Freezing one spin at a time: a lower bound for a 10-site piece of the triangular lattice in the Hubbard model

The sites, with one orbital each, lie on a triangular grid:

   1   2
 3   4   5   6   7
       8       9
        10

The 14 nearest-neighbour bonds are 1–2, 3–4–5–6–7, 1–3, 1–4, 2–4, 2–5, 4–8, 5–8, 6–9, 7–9 and 8–10. The Hamiltonian is H = −t Σ hᵢⱼ + U Σ nᵢ↑nᵢ↓, where hᵢⱼ = Σσ (c†ᵢσ cⱼσ + h.c.) hops along a bond. Here t = 1 and U = 4, so energies are in units of t.

We bound E₀, the lowest energy of this finite lattice model with eight electrons, from below using only 10×10 matrices.

Bounds are rounded outwards (lower ones down, upper ones up), unless marked “about”. Gaps and percentages come from the printed numbers.

The one-electron levels are −3.325, −2.093, −1.251, −0.496, 0.251, 0.771, 1, 1.321, 1.758 and 2.064, so eight free electrons close a shell below a gap of 0.747. Minimizing the one-body part and the interaction separately gives about −14.33. From above, the best determinant found, which breaks spin symmetry with |n↑ − n↓| up to 0.87, gives −8.656 and a Lanczos vector of spin 0 over 44,100 determinants gives E₀ ≤ −9.951, a correlation energy of 1.295.

Every multiplet has a state with four electrons of each spin. Write H = H↑ + H↓, where H↑ has the up spins' one-body terms and half of the interaction. The down electrons don't move in H↑ (a Falicov–Kimball model), so its minimum is found by freezing them on four sites, raising those by 2, and filling the lowest four levels. H↓ has the same minimum. There are 210 patterns, in 154 symmetry classes, and all were bounded in interval arithmetic in <0.01 s. These are the lowest eight and the highest two. A bond is cut if just one of its ends holds a frozen electron.

frozen on | equivalent patterns | bonds cut | moving electrons there | energy ≥
{2, 3, 4, 7} | 2 | 8 | 0.61 | −5.2841
{4, 7, 9, 10} | 1 | 8 | 0.57 | −5.2464
{1, 7, 9, 10} | 1 | 6 | 0.55 | −5.2309
{2, 3, 7, 9} | 1 | 7 | 0.58 | −5.2224
{2, 3, 6, 7} | 2 | 8 | 0.61 | −5.2209
{2, 3, 7, 8} | 2 | 10 | 0.57 | −5.2175
{2, 3, 4, 6} | 1 | 9 | 0.65 | −5.2152
{1, 4, 7, 10} | 2 | 9 | 0.62 | −5.1936
{3, 5, 8, 10} | 1 | 6 | 0.86 | −4.3830
{2, 5, 8, 10} | 1 | 5 | 0.83 | −4.2832

With {2, 3, 4, 7} frozen, the filled levels are −2.552, −1.584, −0.985 and −0.163, and the next is 0.913. Before rounding, the filled levels add up to the table's first energy, so E₀ ≥ 2×(−5.2841) = −10.5682. That closes 86% of the distance from −14.33 to the upper bound and leaves 48% of the correlation energy.

Nothing yet makes the frozen and the moving electrons share one density, as the two spins do at Sᶻ = 0 in any multiplet. Adding Σ wᵢ(nᵢ↑ − nᵢ↓) to H↑ and subtracting it from H↓ leaves H unchanged, and keeps the halves mirror images. A moving electron now pays wᵢ and a frozen one −wᵢ. The table gives mean densities per spin and site for the pattern above, each rounded on its own, and tuned values of w, with w₁ = 0.

equivalent sites | frozen | moving | trial state | w
1 | 0 | 0.66 | 0.40 | 0
2 | 1 | 0.14 | 0.41 | −0.09
3 | 1 | 0.13 | 0.43 | −0.03
4 | 1 | 0.20 | 0.34 | 0.03
5 | 0 | 0.62 | 0.43 | 0.03
6 | 0 | 0.45 | 0.35 | 0.02
7, 9 | 1/2 | 0.33 | 0.35 | −0.03
8 | 0 | 0.48 | 0.46 | 0.07
10 | 0 | 0.64 | 0.47 | −0.06

lowest patterns now | bonds cut | filled levels' sum ≥ | Σw over the pattern | energy ≥
{2, 3, 4, 7} | 8 | −5.2933 | −0.12 | −5.1733
{3, 4, 7, 8} | 8 | −5.1313 | 0.04 | −5.1713
{2, 3, 7, 8} | 10 | −5.2506 | −0.08 | −5.1706
{3, 4, 6, 8} | 9 | −5.0806 | 0.09 | −5.1706
{4, 5, 6, 10} | 9 | −5.1486 | 0.02 | −5.1686
{4, 7, 9, 10} | 8 | −5.2583 | −0.09 | −5.1683

So E₀ ≥ 2×(−5.1733) = −10.3466, and the gap shrinks by 36%, to 31% of the correlation energy. For other U and electron numbers N the same steps give:

U | N | a lowest pattern at w = 0 | bonds cut | E₀ ≥ | with tuned w | E₀ ≤ (determinant)
−4 | 8 | {2, 3, 6, 8} | 11 | −24.137 | −23.884 | −21.954
0.5 | 8 | {2, 4, 7, 9} | 8 | −13.669 | −13.577 | −13.512
2 | 8 | {2, 3, 4, 7} | 8 | −12.049 | −11.843 | −11.101
8 | 8 | {1, 7, 9, 10} | 6 | −9.025 | −8.710 | −6.130
16 | 8 | {1, 7, 9, 10} | 6 | −8.022 | −7.389 | −4.587
4 | 2 | {7} | 2 | −6.637 | −6.193 | −5.986
4 | 4 | {8, 10} | 2 | −10.569 | −9.689 | −8.930
4 | 6 | {2, 3, 10} | 6 | −11.696 | −11.123 | −9.832
4 | 10 | {1, 4, 6, 7, 8} | 10 | −7.713 | −7.229 | −5.103
4 | 12 | {1, 2, 4, 6, 7, 9} | 6 | −1.770 | −1.099 | 0.912
4 | 14 | {1, 2, 3, 4, 5, 6, 8} | 3 | 6.158 | 7.214 | 8.401